A particle in an octomino

· A B · ·
· C D E F
G H · · ·

A to H are unit squares. Bound the lowest eigenvalue λ of the continuum −∇² in the lettered region, with ψ = 0 on its walls. How much does λ rise when one square is removed?

Bounds, including those on each rise, are rounded outwards (lower ones down, upper ones up). Gaps and rises come from the printed bounds.

Enlarging the region lowers λ, so the enclosing 5×3 box gives λ ≥ π²(1/25 + 1/9) ≥ 1.491. Rounding it into a disc of the same area 8 also lowers it (Faber–Krahn), so λ ≥ 2.4048²π/8 ≥ 2.271. Along a wall-to-wall chord of length ℓ, the kinetic energy is at least π²/ℓ² per unit probability. Summed over the axis-parallel chords through a point, 1/ℓ² is 1/16 + 1/9 = 25/144 in C; 1/16 + 1/4 = 5/16 in D; 1/9 + 1/4 = 13/36 in A and H; 1/4 + 1/4 = 1/2 in B; 1/16 + 1 = 17/16 in E and F; 1/4 + 1 = 5/4 in G. So λ ≥ 25π²/144 ≥ 1.713.

The inscribed 2×2 rectangle ABCD gives λ ≤ π²/2 ≤ 4.935. A better trial state mixes the normalized ground states of three rectangles, each extended by zero: u₁ on ABCD (2×2, level 4.935), u₂ on CDEF (4×1, level 10.49) and u₃ on ACH (1×3, level 10.97). Where they overlap, (∫uᵢuⱼ, ∫∇uᵢ·∇uⱼ) is (0.360, 1.12) for u₁u₂; (0.486, 1.74) for u₁u₃; (0.171, 0.295) for u₂u₃. These are rounded to the safe side, and ψ = 10u₁ + u₂ + u₃ has ∫ψ² ≥ 119.262 and ∫|∇ψ|² ≤ 572.75, so λ ≤ 4.803.

Hersch's method gives each shared edge its own number p, and adds p∫ψ² over that edge to the energy on one side and −p∫ψ² on the other, which changes nothing in total. Each square then separates into intervals with these Robin coefficients at their ends (∞ at walls), and λ is at least the lowest square's level. The table gives each interval's two coefficients and its ground state, with rounded constants and coordinates measured within the square, and adds up the exact levels, each rounded down.

square | x ends: ground state | y ends: ground state | level ≥
A | (∞, −0.2): sin(1.43x) | (−0.2, ∞): sin(1.43(1−y)) | 2.05 + 2.05 = 4.10
B | (0.2, ∞): sin(1.69(1−x)) | (−0.5, ∞): sin(1.17(1−y)) | 2.85 + 1.35 = 4.20
C | (∞, 0.3): sin(1.74x) | (1.4, 0.2): cos(1.09y − 0.91) | 3.03 + 1.18 = 4.21
D | (−0.3, 2.4): sin(0.891(1−x) + 0.36) | (∞, 0.5): sin(1.84y) | 0.79 + 3.37 = 4.16
E | (−2.4, 2.4): exp(−2.4x) | (∞, ∞): sin(πy) | −5.76 + 9.86 = 4.10
F | (−2.4, ∞): sinh(2.36(1−x)) | (∞, ∞): sin(πy) | −5.56 + 9.86 = 4.30
G | (∞, −2.4): sinh(2.36x) | (∞, ∞): sin(πy) | −5.56 + 9.86 = 4.30
H | (2.4, ∞): sin(2.36(1−x)) | (∞, −1.4): sinh(1.14y) | 5.58 − 1.31 = 4.27

Hence λ ≥ 4.10, set by A and E. Subdividing tightens this. Each row below uses the optimal p on its grid for the lower bound, and Rayleigh–Ritz with piecewise biquadratic functions for the upper one. Graded parts grow as 1:3:5:… from both ends.

parts per side | numbers p | functions | lower | upper | gap/upper | time
1 | 8 | 17 | 4.18 | 4.56 | 8.3% | 7 ms
2 equal | 48 | 97 | 4.31 | 4.50 | 4.2% | 10 ms
4 equal | 224 | 449 | 4.396 | 4.482 | 1.9% | 30 ms
8 equal | 960 | 1921 | 4.438 | 4.476 | 0.85% | 80 ms
8 graded | 960 | 1921 | 4.454 | 4.473 | 0.42% | 90 ms
16 graded | 3968 | 7937 | 4.4664 | 4.4716 | 0.12% | 0.3 s

The certificate's 4.10 closes 83% of the gap between Faber–Krahn's 2.271 and the upper bound 4.4716.

Removing a square can only raise λ. The same method encloses the new level, here for six of the squares, favouring the well-occupied ones, beside the (uncertified) probability that each held before. Rises are measured from [4.4664, 4.4716].

removed | probability | lower | upper | rise
A | 20% | 7.549 | 7.594 | 68% to 71%
B | 21% | 7.659 | 7.700 | 71% to 73%
C, which cuts off GH | 28% | 8.552 | 8.594 | 91% to 93%
D, which cuts off EF | 29% | 9.015 | 9.044 | 101% to 103%
E, which cuts off F | 0.9% | 4.674 | 4.680 | 4.5% to 4.8%
F | <0.1% | 4.464 | 4.474 | at most 0.18%